Ising model on the square lattice, with J₁, J₂, J₄, J₅, J₆ and J₇

The infinite square lattice consists of the integer points (x, y), with metric R² = x² + y². Each site has a spin σ = ±1, and H = Σ J σᵢσⱼ, counting each pair once, with couplings labelled by symmetry class.

class | R² | example | pairs per site
1 | 1 | (0,0) to (1,0) | 2
2 | 2 | (0,0) to (1,1) | 2
4 | 5 | (0,0) to (2,1) | 4
5 | 8 | (0,0) to (2,2) | 2
6 | 9 | (0,0) to (3,0) | 2
7 | 10 | (0,0) to (3,1) | 4

Bound the ground-state energy per site, E₀, for (J₁, J₂, J₄, J₅, J₆, J₇) = (−5, 3, 3, 1, 2, 1), (3, −2, −1, 1, −1, 1), (5, 4, 3, 2, −1, 1) and (8, 5, 1, 2, −2, −1).

With spatial averages C = ⟨σᵢσⱼ⟩, the energy per site is E = 2J₁C₁ + 2J₂C₂ + 4J₄C₄ + 2J₅C₅ + 2J₆C₆ + 4J₇C₇. An inequality that holds in every state of a small cluster can be averaged over all the cluster's symmetry images. That makes it a linear constraint on these moments in any configuration, periodic or not. Below, a, b, c, … are the values on a cluster's sites, in order, and brackets give the classes of their pairs. Each step adds a constraint that the last optimum violates, and minimizes E again. The steps were picked from a wider search, with the final certificate known.

For (−5, 3, 3, 1, 2, 1), E = −10C₁ + 6C₂ + 12C₄ + 2C₅ + 4C₆ + 4C₇. Term by term, E ≥ −38 at the moments (C₁, C₂, C₄, C₅, C₆, C₇) = (1, −1, −1, −1, −1, −1).
On the right triangle a (0,0), b (1,0), c (0,1) [ab, ac in class 1; bc in 2], ⟨(b+c−a)²⟩ = 3 − 4C₁ + 2C₂ ≥ 1, as the sum is odd, so L₁ = 1 − 2C₁ + C₂ ≥ 0. It was −2 at the last optimum; now linear programming gives E ≥ −28 at (0, −1, −1, −1, −1, −1).
On the right triangle a (0,0), b (3,1), c (1,2) [ac, bc in 4; ab in 7], (a+b+c)² ≥ 1 gives L₂ = 1 + 2C₄ + C₇ ≥ 0. It was −2; now E ≥ −20 at (0, −1, −1, −1, −1, 1).
On (0,0), (3,0), (1,2) [ac in 4; bc in 5; ab in 6], (a+b+c)² ≥ 1 gives L₃ = 1 + C₄ + C₅ + C₆ ≥ 0. It was −2; now E ≥ −16 at (0, −1, −1, 1, −1, 1).
On (0,0), (3,0), (1,1) [ac in 2; bc in 4; ab in 6], (a+b+c)² ≥ 1 gives L₄ = 1 + C₂ + C₄ + C₆ ≥ 0. It was −2; now E ≥ −14 at (1, 1, −1, 1, −1, 1).
On (0,0), (1,0), (2,1) [ab in 1; bc in 2; ac in 4], (a−b+c)² ≥ 1 gives L₅ = 1 − C₁ − C₂ + C₄ ≥ 0. It was −2; now E ≥ −66/5 at (3/5, 1/5, −1/5, 1/5, −1, −3/5).
On the straight row a (2,0), b (1,0), c (0,0), d (−1,0) [ab, bc, cd in 1; da in 6], one of a = b, b = c, c = d, d ≠ a must fail. Their failure rates obey 3(1 − C₁)/2 + (1 + C₆)/2 ≥ 1, or L₆ = 2 − 3C₁ + C₆ ≥ 0. It was −4/5; now E ≥ −13 at (1/2, 0, −1/2, 0, −1/2, 0).
On a (0,−1), b (−2,0), c (0,0), d (1,0), e (0,1) [ac, cd, ce in 1; ad, de in 2; ae, bc in a further class 3, with R² = 4; ab, be in 4; bd in 6], ⟨(a+b−c+d+e)²⟩ = 5 − 6C₁ + 4C₂ + 4C₄ + 2C₆ ≥ 1, so L₇ = 2 − 3C₁ + 2C₂ + 2C₄ + C₆ ≥ 0. It was −1; now E ≥ −12 at (1/2, 0, 0, −1/2, −1/2, −1).
On (0,0), (3,1), (1,3) [bc in 5; ab, ac in 7], (a+b+c)² ≥ 1 gives L₈ = 1 + C₅ + 2C₇ ≥ 0. It was −3/2; now E ≥ −11 at (1/2, 0, −1/2, −1, 1/2, 0).
The certificate is E + 11 = (11/5)L₂ + (4/5)L₃ + (2/5)L₅ + (16/5)L₇ + (9/10)L₈ + (3/10)(1 + C₅), in which no term is negative. From above, a search of periodic cells suggests σ = −1 only where y ≡ 0, 1 mod 4 (4-site cell). Per cell 2 of 8, 4 of 8, 12 of 16, 8 of 8, 2 of 8 and 8 of 16 pairs are antiparallel, which matches the optimum, so E₀ = −11.
Relative to the ordering energy (a uniformly random configuration’s energy minus this one’s), 11, the gap went 245%, 155%, 82%, 45%, 27%, 20%, 18%, 9.1%, 0, and dropping one constraint reopens it to 27% (L₂), 9.1% (L₃), 1.3% (L₅), 18% (L₇) or 9.1% (L₈). For general couplings the multipliers are (3J₁ + 2J₂ + 10J₄ − 5J₆)/5 on L₂, (2J₁ − 2J₂ + 10J₆)/5 on L₃, (−4J₁ − 6J₂)/5 on L₅, (2J₂ − 2J₁)/5 on L₇, (5J₆ + 20J₇ − 3J₁ − 2J₂ − 10J₄)/10 on L₈ and (6J₂ + 10J₄ + 20J₅ − J₁ − 25J₆ − 20J₇)/10 on (1 + C₅). Varying J₇ alone, the proof holds for 11/20 ≤ J₇ ≤ 23/20.

For (3, −2, −1, 1, −1, 1), E = 6C₁ − 4C₂ − 4C₄ + 2C₅ − 2C₆ + 4C₇. With L₁ to L₈, E ≥ −18 at (−1, 1, 1, −1, 1, 0).
On the sites of L₅, (a+b−c)² ≥ 1 gives L₉ = 1 + C₁ − C₂ − C₄ ≥ 0. It was −2; now E ≥ −10 at (−1, 1/2, −1/2, −1, 1, 0).
On (0,0), (1,1), (2,2) [ab, bc in 2; ac in 5], (a−b+c)² ≥ 1 gives L₁₀ = 1 − 2C₂ + C₅ ≥ 0. It was −1, but (−1, 1/3, −1/3, −1/3, 1, −1/3) still reaches −10.
On the sites of L₄, (b+c−a)² ≥ 1 gives L₁₁ = 1 − C₂ + C₄ − C₆ ≥ 0. It was −2/3, but (−1, 0, 0, −1, 1, 0) still reaches −10.
On the sites of L₁, (a+b+c)² ≥ 1 gives L₁₂ = 1 + 2C₁ + C₂ ≥ 0. It was −1; now E ≥ −46/5 at (−3/5, 1/5, 1/5, −3/5, 1, −1/5).
On the straight row a (2,0), b (−1,0), c (0,0), d (1,0) [bc, cd, da in 1; ab in 6], one of a = b, b ≠ c, c ≠ d, d ≠ a must fail. Their failure rates obey (1 − C₆)/2 + 3(1 + C₁)/2 ≥ 1, or L₁₃ = 2 + 3C₁ − C₆ ≥ 0. It was −4/5; now E ≥ −26/3 at (−1/3, 1/3, 1/3, −1/3, 1, −1/3).
On a (0,0), b (3,0), c (0,1), d (1,1), e (2,2) [ac, cd in 1; ad, de in 2; bd, be, ce in 4; ae in 5; ab in 6; bc in 7], ⟨(b+c+d−a−e)²⟩ = 5 − 4C₂ − 2C₄ + 2C₅ − 2C₆ + 2C₇ ≥ 1, so L₁₄ = 2 − 2C₂ − C₄ + C₅ − C₆ + C₇ ≥ 0. It was −2/3, but (−1/3, 1/3, 1/3, 1, 1, −1) still reaches −26/3.
On (0,0), (1,0), (2,0) [ab, bc in 1; ac in 3], (a+b+c)² ≥ 1 gives 1 + 2C₁ + C₃ ≥ 0. On a (1,−1), b (−1,0), c (0,0), d (2,1), e (0,2) [bc in 1; ac in 2; ce in 3; ab, ad, be, cd, de in 4; ae, bd in 7], ⟨(b+c+d−a−e)²⟩ = 5 + 2C₁ − 2C₂ − 6C₄ + 4C₇ − 2C₃ ≥ 1, so 2 + C₁ − C₂ − 3C₄ + 2C₇ − C₃ ≥ 0. Adding these two cancels C₃ and leaves L₁₅ = 3 + 3C₁ − C₂ − 3C₄ + 2C₇ ≥ 0. It was −4/3; now E ≥ −8 at (−1/2, 1/2, 0, 0, 1/2, −1/2).
The certificate is E + 8 = L₈ + (3/2)L₉ + L₁₃ + L₁₄ + (1/2)L₁₅. Take σ = −1 only where x − y ≡ 0, 1, 3, 6 mod 8 (8-site cell). Per cell 12 of 16, 4 of 16, 16 of 32, 8 of 16, 4 of 16 and 24 of 32 pairs are antiparallel, which matches the optimum, so E₀ = −8.
Relative to the ordering energy, 8, the gap went 125%, 25%, 25%, 25%, 15%, 8.3%, 8.3%, 0, and dropping one constraint reopens it to 8.3% (L₈), 8.3% (L₁₃), 8.3% (L₁₄) or 8.3% (L₁₅). Dropping just L₉ costs nothing. The simpler choice of σ = −1 only where 3x + 2y ≡ 0, 1, 2 mod 6 (6-site cell) has moments (−2/3, 1/3, 0, −1/3, 0, −1/3), so the certificate's nonzero term is L₁₄ = 2/3, and it lies 2/3 above the lower bound.

For (5, 4, 3, 2, −1, 1), E = 10C₁ + 8C₂ + 12C₄ + 4C₅ − 2C₆ + 4C₇. With L₁ to L₁₅, E ≥ −228/11 at (−1/11, −9/11, −9/11, −1, 1, 7/11).
On the sites of L₁₀, (a+b+c)² ≥ 1 gives L₁₆ = 1 + 2C₂ + C₅ ≥ 0. It was −18/11; now E ≥ −16 at (−1/2, 0, −1/2, −1, 1/2, 0).
On a (−1,−1), b (1,0), c (2,0), d (0,1), e (0,2) [bc, de in 1; bd in 2; ab, ad, be, cd in 4; ce in 5; ac, ae in 7], ⟨(a+b+c+d+e)²⟩ = 5 + 4C₁ + 2C₂ + 8C₄ + 2C₅ + 4C₇ ≥ 1, so L₁₇ = 2 + 2C₁ + C₂ + 4C₄ + C₅ + 2C₇ ≥ 0. It was −2; now E ≥ −27/2 at (−1/8, −3/4, −7/8, 1/2, 7/8, 1).
On a (1,−1), b (0,0), c (1,0), d (2,0), e (−1,1), f (0,1), g (2,1), k (0,2), l (1,2), add these lines, whose means follow the arrows:
  2(ac + ef) + bc + bf + cd + fk → 8C₁
  ab + ad + be + cf + ek → 5C₂
  af + ce + ck + df → 4C₄
  ae + dk → 2C₅
  −(al + eg) → −2C₆
  ak + de → 2C₇
  bd + bk − (cl + fg) → 0, in class 3
Over 2⁹ states the least sum is −5, so L₁₈ = 5 + 8C₁ + 5C₂ + 4C₄ + 2C₅ − 2C₆ + 2C₇ ≥ 0. It was −2; now E ≥ −80/7 at (0, −3/7, −6/7, −1/7, 4/7, 1).
On the sites of L₁₈, add:
  2(ac + ef) + bc + bf + cd + fk − (dg + kl) → 6C₁
  2(cg + fl) + ab + ad + be + cf + ek − 2gl → 7C₂
  3(ck + df) + 2(ag + dl + el + gk) + af + bg + bl + ce → 18C₄
  dk → C₅
  −(al + eg) → −2C₆
  2(ak + de) → 4C₇
  bd + bk − (cl + fg) → 0, in class 3
Over 2⁹ states the least sum is −10, so L₁₉ = 10 + 6C₁ + 7C₂ + 18C₄ + C₅ − 2C₆ + 4C₇ ≥ 0. It was −40/7; now E ≥ −316/31 at (−5/31, −1/31, −17/31, −29/31, 15/31, 23/31).
On a (0,−1), b (1,−1), c (−1,0), d (0,0), e (1,0), f (2,0), g (−1,1), k (0,1), l (0,2), add:
  ab + ad + be + cd + cg + de + dk + ef + gk + kl → 10C₁
  2(bd + dg) + ac + ek → 6C₂
  ag + bc + bk + eg + el + fk − (af + cl) → 4C₄
  2(bg + fl) → 4C₅
  −(al + cf) → −2C₆
Over 2⁹ states the least sum is −6, so L₂₀ = 3 + 5C₁ + 3C₂ + 2C₄ + 2C₅ − C₆ ≥ 0. It was −42/31; now E ≥ −346/37 at (5/74, −10/37, −25/74, −17/37, 69/74, −1/37).
On a (2,−1), b (−1,0), c (0,0), d (0,1), e (1,2) [bc, cd in 1; bd, de in 2; ac, ce in 4; ad, be in 5; ab, ae in 7], ⟨(a+b+c+d+e)²⟩ = 5 + 4C₁ + 4C₂ + 4C₄ + 4C₅ + 4C₇ ≥ 1, so L₂₁ = 1 + C₁ + C₂ + C₄ + C₅ + C₇ ≥ 0. It was −1/37; now E ≥ −28/3 at (0, −1/3, −1/3, −1/3, 2/3, 0).
The certificate is E + 28/3 = (1/3)L₁₆ + (2/3)L₁₇ + (1/3)L₁₈ + (1/3)L₁₉ + (2/3)L₂₀ + (2/3)L₂₁. Take σ = −1 only where 3x + 2y ≡ 0, 1, 3 mod 6 (6-site cell). Per cell 6 of 12, 8 of 12, 16 of 24, 8 of 12, 2 of 12 and 12 of 24 pairs are antiparallel, which matches the optimum, so E₀ = −28/3.
Relative to the ordering energy, 28/3, the gap went 122%, 71%, 45%, 22%, 9.2%, 0.19%, 0, and dropping one constraint reopens it to 0.68% (L₁₆), 2.9% (L₁₇), 6.1% (L₁₈), 18% (L₁₉), 9.2% (L₂₀) or 0.19% (L₂₁). As C₁ = (3/4)L₁₆ + (3/2)L₁₇ + (1/4)L₁₈ − (1/4)L₁₉ − (5/2)L₂₁, any configuration within ε of E₀ has −(15/4)ε ≤ C₁ ≤ (9/4)ε.

For (8, 5, 1, 2, −2, −1), E = 16C₁ + 10C₂ + 4C₄ + 4C₅ − 4C₆ − 4C₇. With L₁ to L₂₁, E ≥ −1066/67 at (−3/67, −61/67, −23/67, 55/67, 1, 1).
On (0,0), (2,1), (1,2) [bc in 2; ab, ac in 4], (a+b+c)² ≥ 1 gives L₂₂ = 1 + C₂ + 2C₄ ≥ 0. It was −40/67; now E ≥ −142/9 at (−1/9, −7/9, −1/9, 5/9, 1, 1).
On (0,0), (3,0), (0,1) [ac in 1; ab in 6; bc in 7], (a−b+c)² ≥ 1 gives L₂₃ = 1 + C₁ − C₆ − C₇ ≥ 0. It was −10/9; now E ≥ −13 at (−1/4, −1/2, −1/4, 0, −1/4, 1).
On a (1,0), b (2,0), c (0,1), d (1,1), e (0,2) [ab, ad, cd, ce in 1; ac, bd, de in 2; ae, bc in 4; be in 5], ⟨(a+b+c+d+e)²⟩ = 5 + 8C₁ + 6C₂ + 4C₄ + 2C₅ ≥ 1, so L₂₄ = 2 + 4C₁ + 3C₂ + 2C₄ + C₅ ≥ 0. It was −1; now E ≥ −12 at (−1/2, 0, 1/2, −1, −1/2, 1).
On a (0,0), b (1,0), c (0,1), d (3,1), e (1,3) [ab, ac in 1; bc in 2; bd, ce in 4; de in 5; be, cd in 6; ad, ae in 7], ⟨(a+b+c−d−e)²⟩ = 5 + 4C₁ + 2C₂ − 4C₄ + 2C₅ − 4C₆ − 4C₇ ≥ 1, so L₂₅ = 2 + 2C₁ + C₂ − 2C₄ + C₅ − 2C₆ − 2C₇ ≥ 0. It was −2; now E ≥ −10 at (−2/3, 1/3, 0, −1/3, 0, 1/3).
On a (−1,−1), b (0,−1), c (1,−1), d (2,−1), e (−1,0), f (0,0), g (1,0), k (2,0), l (−1,1), m (0,1), o (1,1), p (2,1), r (−1,2), s (0,2), t (1,2), u (2,2), add:
  8(ab + ae + bc + bf + cd + cg + dk + ef + el + fg + fm + gk + go + kp + lm + lr + mo + ms + op + ot + pu + rs + st + tu) → 192C₁
  8(fo + gm) + 7(bg + cf + em + fl + gp + ko + mt + os) + 5(be + ck + ls + pt) + 4(af + dg + mr + ou) → 108C₂
  5(bo + cm + eo + fp + ft + gl + gs + km) → 40C₄
  7(bp + cl + et + ks) + 4(ao + dm + fu + gr) → 44C₅
  −4(ad + ar + du + ru) − 8(bs + ct + ek + lp) → −48C₆
  −4(ak + as + br + bt + cs + cu + de + dt + ep + kl + lu + pr) → −48C₇
Over 2¹⁶ states the least sum is −96, so L₂₆ = 24 + 48C₁ + 27C₂ + 10C₄ + 11C₅ − 12C₆ − 12C₇ ≥ 0. It was −20/3; now E ≥ −26/3 at (0, −1, 0, 1, 5/6, −1/6).
The certificate is E + 26/3 = (1/3)L₁₆ + (1/3)L₂₂ + (1/3)L₂₆. Take σ = −1 only where 3x + y ≡ 0, 1, 3 mod 6 (6-site cell). Per cell 6 of 12, 8 of 12, 16 of 24, 8 of 12, 4 of 12 and 8 of 24 pairs are antiparallel, and the moments are (0, −1/3, −1/3, −1/3, 1/3, 1/3), so E₀ = −26/3.
Relative to the ordering energy, 26/3, the gap went 84%, 82%, 50%, 38%, 15%, 0, and dropping one constraint reopens it to 3.8% (L₁₆), 2.1% (L₂₂) or 15% (L₂₆). The simpler choice of σ = −1 only where 2x + y ≡ 0, 1 mod 4 (4-site cell) has moments (−1/2, 0, 1/2, −1, −1/2, 0), so the certificate's nonzero term is L₂₂ = 2, and it lies (1/3)·2 = 2/3 above the lower bound.

The searches whose results were kept took 2 s.